Boundary terms in a cluster bound for the Kondo–Heisenberg model on the ladder with unequal legs at n = 1

Spin-½ electrons move on an infinite one-dimensional lattice with sites A and B in each cell. Each site i also has a localized spin ½, labelled i′. Each cell's bonds, with the far end's cell offset in brackets, are of three types:
  α (one leg): A–A(1), with t = 1, J′ = 0.5
  β (the other leg): B–B(1), with t = 0.7, J′ = 0.24
  γ (rungs): A–B, with t = 1, J′ = 0.5
Each site has three bonds.

  H = Σ_bonds [−t T_ij + J′ S_i′·S_j′] + Σ_sites J_K S_i·S_i′,

with T_ij = Σ_σ (c†_iσ c_jσ + h.c.) and S_i the spin at i. Here J_K = −4. There is n = 1 electron per site, and e is the ground-state energy per site.

Take the cluster A0 A1 B1 B2, with sites numbered 1 to 4 in that order. Sites are named by position, so B1 is site B of cell 1. Which equalities between the means of equivalent operators raise its lower bound on e most, starting from equal weights?

Bounds are rounded outwards (lower ones down, upper ones up). Gaps and percentages come from the printed numbers.

Averaging a ground state over the lattice's symmetries keeps its energy and gives equivalent terms equal means. So if a cluster operator h has the same total coefficient, for each type of term, as one cell of H, then 2e = ⟨h⟩, which is at least the lowest level λ of h over all sectors of particle number and Sᶻ. Particle–hole symmetry makes a chemical potential unnecessary. A cluster's means refer to the lowest state of h, or to a mixture if there are several. The cluster has the bonds α 12, β 34, γ 23. Equal weights give
  h = −(T_12 + T_23) − 0.7 T_34 − 2(S_1·S_1′ + S_2·S_2′ + S_3·S_3′ + S_4·S_4′) + 0.5(S_1′·S_2′ + S_2′·S_3′) + 0.24 S_3′·S_4′,
and e ≥ −2.6431. The largest sector has 346 states. Some of the means that should agree are (uncertified)
  S_1·S_1′ 0.143, S_2·S_2′ 0.112;
  S_3·S_3′ 0.130, S_4·S_4′ 0.165.

Upper bounds come from trial states. Uncorrelated sites, filled at random so as to minimize just the on-site terms, have energy −1. A Fermi sea among frozen local spins (hardly any net spin) gives e ≤ −1.8863. Matrix-product states of bond dimension 16, 40 and 100 give e ≤ −1.8998, −1.9546 and −1.9662. A gap is the distance from a lower bound to −1.9662, relative to the energy −1 + 1.9662 = 0.9662 gained over the uncorrelated sites.

If operators F and G are equivalent in the lattice, a multiple of F − G may be added to h, and the best one forces ⟨F⟩ = ⟨G⟩. We write q_i = n_i − 1, X_ij = Σ_σ (c†_iσ c_jσ + h.c.)(n_i,−σ − ½) and S_ij = ½ c†_i σ c_j + h.c. (σ being the Pauli matrices). For the five types of operator whose means disagree most, among simple ones on up to three orbitals, imposing just the most violated relation gives
  q_3² − q_4², with mean 0.082: e ≥ −2.6298;
  q_2² − q_1², with mean 0.064: e ≥ −2.6336;
  S_3·S_4′ − S_3′·S_4, with mean 0.047: e ≥ −2.6376;
  q_4² S_3·S_4′ − q_3² S_3′·S_4, with mean 0.047: e ≥ −2.6265;
  S_4′·S_24 − S_3′·S_13, with mean 0.044: e ≥ −2.6370.
Each step below makes such trials and keeps the best, reoptimizing all coefficients. An arrow is a translation, and ~ another symmetry.
step | F | G | their sites | ⟨F⟩, ⟨G⟩ before | both after | lower bound | its rise as a share of the starting gap
1 | q_4² S_3·S_4′ | q_3² S_3′·S_4 | B2 B1 ~ B1 B2 | −0.00002, −0.047 | −0.017 | −2.6265 | 2.5%
2 | S_4′·S_24 | S_3′·S_13 | B2 A1 → B1 A0 | 0.013, −0.036 | −0.015 | −2.6202 | 0.9%
3 | S_1·S_1′ | S_2·S_2′ | A0 → A1 | 0.141, 0.118 | 0.126 | −2.6103 | 1.5%
4 | S_4·S_4′ | S_3·S_3′ | B2 → B1 | 0.138, 0.126 | 0.129 | −2.6067 | 0.5%
5 | S_1′·S_13 | S_2′·S_24 | A0 B1 → A1 B2 | 0.007, −0.014 | −0.007 | −2.6056 | 0.2%
6 | S_3·S_4′ | S_3′·S_4 | B1 B2 ~ B1 B2 | −0.173, −0.183 | −0.175 | −2.6047 | 0.1%
7 | S_1′·S_2 | S_1·S_2′ | A0 A1 ~ A0 A1 | −0.152, −0.162 | −0.156 | −2.6044 | 0.04%
8 | X_31 | X_42 | B1 A0 → B2 A1 | 0.005, −0.007 | 0.0002 | −2.6042 | 0.03%

At step 3 the largest mismatch, 0.047 between q_2² and q_1², would have gained 0.0052, against 0.0099 for the one kept. Steps 1, 2, 5, 6, 7 and 8 bring in operators that h did not contain. Rounded to three decimals, the final certificate adds to h
  −0.17(q_4² S_3·S_4′ − q_3² S_3′·S_4) + 0.55(S_4′·S_24 − S_3′·S_13) + 1.499(S_1·S_1′ − S_2·S_2′) + 1.856(S_4·S_4′ − S_3·S_3′) + 0.244(S_1′·S_13 − S_2′·S_24) + 0.304(S_3·S_4′ − S_3′·S_4) + 0.106(S_1′·S_2 − S_1·S_2′) + 0.07(X_31 − X_42).
With 0, 1, 2, … electrons the lowest levels are about −0.64, −2.81, −4.33, −4.81, −5.208, −4.81, −4.33, −2.81, −0.64. The proved minimum gives e ≥ −5.2084/2 = −2.6042.

Optimizing the weights of H's terms imposes 2 relations and gives −2.6153. Whole families (on any orbitals, primed or not), with P_ij = c†_i↑ c†_i↓ c_j↓ c_j↑ + h.c., add to that:
family | more relations | lower bound | share of that gap closed
+ S_k·S_ij | 2 | −2.6071 | 1.3%
+ X_ij | 2 | −2.6117 | 0.6%
+ S_i·S_j | 6 | −2.6142 | 0.2%
+ q_k² S_i·S_j | 12 | −2.6145 | 0.1%
+ the families on up to two orbitals together | 13 | −2.6106 | 0.7%
+ the families on up to three orbitals together | 27 | −2.6038 | 1.8%
The single families' largest mismatches at the optimized weights are S_4′·S_24 0.017 against S_3′·S_13 −0.033; X_31 0.035 against X_42 −0.022; S_3·S_4′ −0.199 against S_3′·S_4 −0.216; q_4² S_3·S_4′ −0.016 against q_3² S_3′·S_4 −0.022.
The families q_i², q_i q_j, P_ij and q_i² q_j², with five relations in all, gain next to nothing alone and have no row. The last row took 0.4 s from a warm start, and the eight chosen relations reach 99% of its gain over their starting point.

The gap 0.6376 of the best bound splits among the terms of H by the difference of their uncertified means:
term | coefficient per site | mean in the bound | in the best trial state | part of the gap
S_i·S_i′ on A | −2 | 0.1238 | 0.1602 | −0.0728
S_i·S_i′ on B | −2 | 0.1301 | 0.1811 | −0.1020
T_ij on α bonds | −0.5 | 1.5963 | 0.8417 | 0.3773
S_i′·S_j′ on α bonds | 0.25 | −0.5248 | −0.3196 | 0.0513
T_ij on β bonds | −0.35 | 1.5789 | 0.6796 | 0.3148
S_i′·S_j′ on β bonds | 0.12 | −0.5092 | −0.3010 | 0.0250
T_ij on γ bonds | −0.5 | 0.9080 | 0.8250 | 0.0415
S_i′·S_j′ on γ bonds | 0.25 | −0.3957 | −0.3858 | 0.0025

Result: −2.6038 ≤ e ≤ −1.9662, a gap of 66%. The lower bound comes from adding the families on up to three orbitals together, by a separate certificate that is not shown. The best mean-field energy found, −1.8863, is too high by 0.0799 to 0.7175.